The spin of six strongly repelling electrons on a seven-site cluster with 11 bonds

The seven sites have one orbital each, and the 11 bonds are 1–2–…–7, 1–4, 1–5, 2–7, 3–5 and 4–6. The Hamiltonian is H = −t Σ hᵢⱼ + U Σ nᵢ↑nᵢ↓, where hᵢⱼ = Σσ (c†ᵢσ cⱼσ + h.c.) hops along a bond. Here t = 1, so energies are in units of t.

This finite Hubbard model holds six electrons, and E(S) is its lowest energy with total spin S. Which spin does the ground state have at large U, and from which U on can that be proved?

Each U that suffices for the proof is rounded up, as are bounds marked ≤. Ratios come from the printed numbers.

The one-electron levels are −3.3015, −1, −0.7599, 0, 1, 1.6597 and 2.4017. The fully polarized state fills the lowest six, for an energy of −2.4017 at any U. There is one hole, and the product of the matrix elements −t is negative around the loop through sites 1, 4 and 5, so Nagaoka's sign condition fails. Let T be the hopping, P project on states with no doubly occupied site, and Q = 1 − P. At U = ∞ only PTP is left.

S | multiplets in P | in Q | lowest of T | lowest of PTP
0 | 35 | 455 | −10.1228 | −2.8243
1 | 63 | 525 | −9.3629 | −2.8826
2 | 35 | 105 | −7.3629 | −2.7821
3 | 7 | 0 | −2.4017 | −2.4017

The triplet wins at U = ∞, and since that state feels no repulsion, its energy E* ≈ −2.8826 is an upper bound at every U. For another spin, let γ be the height of PTP above E*, and κ the depth of T below E*, so that Q(H − E*)Q ≥ U − κ. With B = QTP, the Schur complement shows that this spin lies above E* once U > κ + ‖B(PTP − E*)⁻¹B†‖, and more crudely once U > κ + ‖B‖²/γ. For S = 0 the crude value is about 7.2402 + 24.25/0.0583. Keeping all of QHQ gives the exact U at which the spin passes E*. Each value is rounded up and verified (0.1 s in all), and covers every larger U. S = 3 has no states in Q, and stays above E*.

S | κ | γ | ‖B‖² | U that suffices: crude | with the resolvent | with all of QHQ
0 | 7.2402 | 0.0583 | 24.25 | 424 | 306 | 298
2 | 4.4803 | 0.1005 | 14.84 | 153 | 140 | 134

So the ground state is a triplet for every U ≥ 298. The crude test asks for 1.42 times that, and the resolvent for 1.03 times. The triplet's own energy is lower at finite U, and an upper bound found at one U holds for all smaller U. Using it in place of E* extends the proof a step at a time.

from U | E(1) ≤ | first other spin to reach it | proved down to U
298 | −2.9459 | 0 | 143
143 | −3.0147 | 0 | 91.2
91.2 | −3.0896 | 0 | 65.6
65.6 | −3.1703 | 0 | 50.3
50.3 | −3.2574 | 0 | 40.3
40.3 | −3.3498 | 0 | 33.2
33.2 | −3.4487 | 0 | 28
28 | −3.5521 | 0 | 24

Together these prove S = 1 for all U ≥ 24, where we stop. Uncertified values of E(S) − E*, for the spins that depend on U, are:

U | S = 0 | S = 1 | S = 2
10 | −1.614 | −1.761 | −1.065
20 | −0.813 | −0.929 | −0.534
50 | −0.290 | −0.377 | −0.164
100 | −0.115 | −0.189 | −0.033
200 | −0.028 | −0.094 | 0.033
500 | 0.024 | −0.038 | 0.074
1000 | 0.041 | −0.019 | 0.087

Other electron numbers N < 7 go the same way.

N | E* | other S | κ | γ | ‖B‖² | U with the resolvent | with all of QHQ
2 | −5.4341 (S = 0) | 1 | −1.1326 | 1.1326 | 0.00 | 0 | 0
3 | −5.7822 (S = 1/2) | 3/2 | −0.7208 | 0.7208 | 0.00 | 0 | 0
4 | −5.8562 (S = 1) | 0 | 2.7468 | 0.6496 | 20.96 | 24.4 | 18.1
4 | the same | 2 | −0.7948 | 0.7948 | 0.00 | 0 | 0
5 | −4.8051 (S = 3/2) | 1/2 | 4.5578 | 0.2044 | 22.07 | 72.9 | 66.2
5 | the same | 5/2 | −0.7437 | 0.7437 | 0.00 | 0 | 0